Sharing out the kinetic energy in H₆⁵⁺ as a piece of the face-centred cubic lattice

Nuclei 1–6, each of charge 1, are fixed at (0,1,0), (1,1,1), (2,0,1), (2,1,2), (3,1,1) and (4,2,1), in units of 1/√2. An electron in ℝ³, at distances r₁, …, r₆ from them, has H = −½Δ − 1/r₁ − … − 1/r₆ in atomic units. How well do fragments of fewer than 6 nuclei bound its ground energy E from below?

Bounds are rounded outwards (lower ones down, upper ones up). Gaps, and the percentages of them closed, come from the printed bounds.

The point group C₂ makes the sites within {1,6}, {2,5} and {3,4} equivalent. The distances are
site | to 1 | to 2 | to 3 | to 4 | to 5 | to 6
1 | 0 | 1 | 1.73 | 2 | 2.24 | 3
2 | 1 | 0 | 1 | 1 | 1.41 | 2.24
3 | 1.73 | 1 | 0 | 1 | 1 | 2

If H is an average of Hamiltonians with charges on fewer sites, E is at least the average of their ground energies, since H's ground state is a trial state for each of these fragments. If each fragment's weight is shared among its images under C₂, it's enough to match the total charges 2 on {1,6}, 2 on {2,5} and 2 on {3,4}. Single atoms do best with charge 6 each and the weights 1/3, 1/3 and 1/3, which gives E ≥ −18. For more sites, a search with linear programs picks weights, and charges in steps of 0.5. Beyond pairs it skips some sets of sites, favouring the most spread out. Pairs are certified in spheroidal coordinates, larger fragments by Birman–Schwinger.

With nearest-neighbour pairs:
−½Δ − 3/r₁ − 3/r₂ (sites 1 apart) ≥ −8.199, weight 2/3
−½Δ − 3/r₃ − 3/r₄ (sites 1 apart) ≥ −8.199, weight 1/3
The charges add up: (2/3)(3) = 2 on {1,6}; (2/3)(3) = 2 on {2,5}; (1/3)(6) = 2 on {3,4}. So E ≥ −(2/3)(8.199) − (1/3)(8.199) ≥ −8.199.

With all pairs:
−½Δ − 3/r₁ − 3/r₄ (sites 2 apart) ≥ −6.108, weight 2/3
−½Δ − 3/r₂ − 3/r₅ (sites 1.41 apart) ≥ −6.981, weight 1/3
The charges add up: (2/3)(3) = 2 on {1,6}; (1/3)(6) = 2 on {2,5}; (2/3)(3) = 2 on {3,4}. So E ≥ −(2/3)(6.108) − (1/3)(6.981) ≥ −6.399.

With triples:
−½Δ − 2.5/r₁ − 2/r₃ − 2/r₄ (sites 1.73, 2, 1 apart) ≥ −5.889, weight 5/52
−½Δ − 2/r₁ − 1.5/r₄ − 1.5/r₅ (sites 2, 2.24, 1 apart) ≥ −3.858, weight 3/13
−½Δ − 2.5/r₁ − 2/r₄ − 2/r₅ ≥ −5.663, weight 27/52
−½Δ − 2/r₂ − 1.5/r₃ − 2/r₅ (sites 1, 1.41, 1 apart) ≥ −5.613, weight 2/13
The charges add up: (5/52)(2.5) + (3/13)(2) + (27/52)(2.5) = 2 on {1,6}; (3/13)(1.5) + (27/52)(2) + (2/13)(4) = 2 on {2,5}; (5/52)(4) + (3/13)(1.5) + (27/52)(2) + (2/13)(1.5) = 2 on {3,4}. So E ≥ −(5/52)(5.889) − (3/13)(3.858) − (27/52)(5.663) − (2/13)(5.613) ≥ −5.261.

With quadruples:
−½Δ − 2/r₁ − 1.5/r₂ − 1.5/r₄ − 2/r₅ (sites 1, 2, 2.24, 1, 1.41, 1 apart) ≥ −6.250, weight 1/4
−½Δ − 2/r₁ − 1/r₃ − 1/r₄ − 1.5/r₅ (sites 1.73, 2, 2.24, 1, 1, 1 apart) ≥ −4.330, weight 1/2
−½Δ − 2/r₁ − 1/r₃ − 1.5/r₄ − 1.5/r₅ ≥ −4.980, weight 1/4
The charges add up: (1/4)(2) + (1/2)(2) + (1/4)(2) = 2 on {1,6}; (1/4)(3.5) + (1/2)(1.5) + (1/4)(1.5) = 2 on {2,5}; (1/4)(1.5) + (1/2)(2) + (1/4)(2.5) = 2 on {3,4}. So E ≥ −(1/4)(6.250) − (1/2)(4.330) − (1/4)(4.980) ≥ −4.973.

All 6 nuclei together, with 10 Sturmian shells each, give −4.7723 ≤ E ≤ −4.7661 in 2.1 s. Gaps are measured from −4.7661.
fragments | site sets tried | lower | gap/(−E) | previous gap closed | added time
atoms | 3 | −18 | 278% | – | –
nearest-neighbour pairs | 3 | −8.199 | 72% | 74% | 0.1 s
all pairs | 8 | −6.399 | 34% | 52% | 0.4 s
triples | 8 | −5.261 | 10% | 70% | 14 s
quadruples | 8 | −4.973 | 4.3% | 58% | 18 s

By weight, the chosen pairs are 1.80 apart, against 1.56 over all 15 pairs. Searching again without one pair and its equivalents takes −6.399 to −6.670 for {2,5} and −6.611 for {1,4}. The pair bound lets each fragment choose its own state, with these uncertified moments:
state | ⟨−½Δ⟩ | ⟨1/r⟩ at 1,6 | ⟨1/r⟩ at 2,5 | ⟨1/r⟩ at 3,4
{1,4}, charges 3, 3 | 4.13 | 1.71 | – | 1.71
{2,5}, charges 3, 3 | 3.93 | – | 1.82 | –
all 6 | 1.4 | 0.631 | 1.20 | 1.28
On average they pay 4.06 of kinetic energy for 10.5 of attraction, where the real state pays 1.4 for 6.2.

The nuclei repel by at least 11.08, so the −8.199 from nearest-neighbour pairs, unlike the atoms' bound, puts this geometry above −0.5, the energy of hydrogen and 5 distant bare nuclei.